Closed-form bounds for a C₁₅H₁₁ radical with three hexagons in the Hubbard model

The molecule is C₁₅H₁₁, with the SMILES [CH2]c1cc2ccccc2c2ccccc12. Its 15 carbons, numbered in that order, have one π orbital each, and the 17 bonds are 1–2–…–15, 2–15, 4–9 and 10–15. The Hamiltonian is H = −t Σ hᵢⱼ + U Σ nᵢ↑nᵢ↓, where hᵢⱼ = Σσ (c†ᵢσ cⱼσ + h.c.) hops along a bond. Here t = 1 and U = 3, so energies are in units of t.

We bracket E₀, the lowest energy of this finite lattice model with 15 π electrons, from the bond graph and its spectrum. Working figures are rounded, while bounds come from interval arithmetic.

Bounds are rounded outwards (lower ones down, upper ones up), and working figures to the nearest. Gaps and percentages come from the printed bounds, and a percentage after “at least” is rounded down.

The graph is bipartite, with the eight atoms 1, 3, 5, 7, 9, 11, 13 and 15 on one sublattice and seven on the other, so by Lieb's theorem the ground state has spin 1/2. Its adjacency matrix A has one zero eigenvalue, and the others are ±x, where y = x² solves y⁷ − 17y⁶ + 112y⁵ − 370y⁴ + 660y³ − 634y² + 303y − 56 = 0. So x = 2.4660, 1.9599, 1.6656, 1.3113, 1.1682, 0.8178 and 0.7421. Dropping the repulsion gives E₀ ≥ −2Σx ≥ −20.262.

At half filling the repulsion equals 1.5Σ(nᵢ − 1)². Shared equally among each atom's bonds, it leaves 17 dimers, whose lowest states are singlets at w/2 − √(w²/4 + 4), with w the mean of 3/degree over the two ends.

degrees | bonds | w | energy ≥
1 and 3 | 1 | 2 | −1.2361
2 and 2 | 6 | 3/2 | −1.3861
2 and 3 | 6 | 5/4 | −1.4704
3 and 3 | 4 | 1 | −1.5616

These add up to −24.6215, worse than dropping the repulsion. Give each atom all of its repulsion and half of each hop. Its d neighbours act as one orbital with hopping √d/2, so that star's lowest energy is 0.75 − √(0.5625 + d). With one of degree 1, nine of degree 2 and five of degree 3, E₀ ≥ −0.5000 − 9×0.8508 − 5×1.1375 = −13.8447.

Langer and Mattis's bound splits H − 11.25 by spin, into two copies of Tσ + 0.75Σsᵢ(nᵢσ − ½), where Tσ is one spin's hopping and sᵢ = 2nᵢ,−σ − 1 = ±1 is conserved. With s the diagonal matrix of those signs, each is at least −½tr√(A² + 0.5625 − 0.75(As + sA)). Changing sign on one sublattice reverses only the last term, so by concavity it can be dropped:
E₀ ≥ 11.25 − tr√(A² + 0.5625) ≈ 11.25 − 2(2.5775 + 2.0985 + 1.8267 + 1.5106 + 1.3882 + 1.1096 + 1.0551) − 0.75 = −12.6324, and the certified bound is E₀ ≥ −12.633.

For upper bounds, let the two spins fill the negative levels of −A with opposite staggered potentials ±Δ. At Δ = 0.9, with ω = √(x² + Δ²), each eigenvalue ±x contributes −x²/ω to the hopping energy and Δ/ω to the total staggered moment.

x | eigenvalues | ω | x²/ω | Δ/ω
2.4660 | 2 | 2.625 | 2.317 | 0.343
1.9599 | 2 | 2.157 | 1.781 | 0.417
1.6656 | 2 | 1.893 | 1.466 | 0.475
1.3113 | 2 | 1.590 | 1.081 | 0.566
1.1682 | 2 | 1.475 | 0.925 | 0.610
0.8178 | 2 | 1.216 | 0.550 | 0.740
0.7421 | 2 | 1.166 | 0.472 | 0.772
0.0000 | 1 | 0.900 | 0.000 | 1.000

The hopping energy is −17.184, and the moment per atom is m = 0.5897. Each atom's double occupancy is (1 − mᵢ²)/4, and uneven moments only lower the total, so this spin-density wave's repulsion is at most 11.25(1 − m²) ≈ 7.338, and E₀ ≤ −9.846. A self-consistent unrestricted determinant reaches −9.911, with |n↑ − n↓| = 0.81 (1), 0.64 (3), 0.59 (5), 0.58 (8, 11, 14), 0.57 (6, 7), 0.56 (12, 13), 0.49 (2), 0.48 (9, 15), 0.47 (10) and 0.46 (4) on the atoms in brackets.

A product of singlets puts the six-electron ground state on the hexagons {4, 5, 6, 7, 8, 9} and {10, 11, 12, 13, 14, 15} (at most −4.4333 each) and the two-electron one on 2–3 (1.5 − √6.25 = −1.0000), and leaves one electron on atom 1. The other four bonds average to zero, so E₀ ≤ −9.866.

With the unrestricted determinant, −12.633 ≤ E₀ ≤ −9.911, a gap of 27% of that state's binding energy from separate atoms. A matrix-product state of bond dimension 200 reaches −11.463, so at least 57% of that gap is on the upper side. Redoing the closed-form constructions at other U gives:

U | E₀ ≥ | ≤ spin-density wave | ≤ product of singlets | gap to the best of these
0.5 | −18.601 | −18.394 | −16.315 | 1.1%
1 | −17.113 | −16.538 | −14.763 | 3.5%
2 | −14.611 | −12.890 | −12.054 | 13%
4 | −11.056 | −7.805 | −8.165 | 35%
8 | −7.160 | −4.151 | −4.568 | 57%
16 | −4.028 | −2.112 | −2.366 | 70%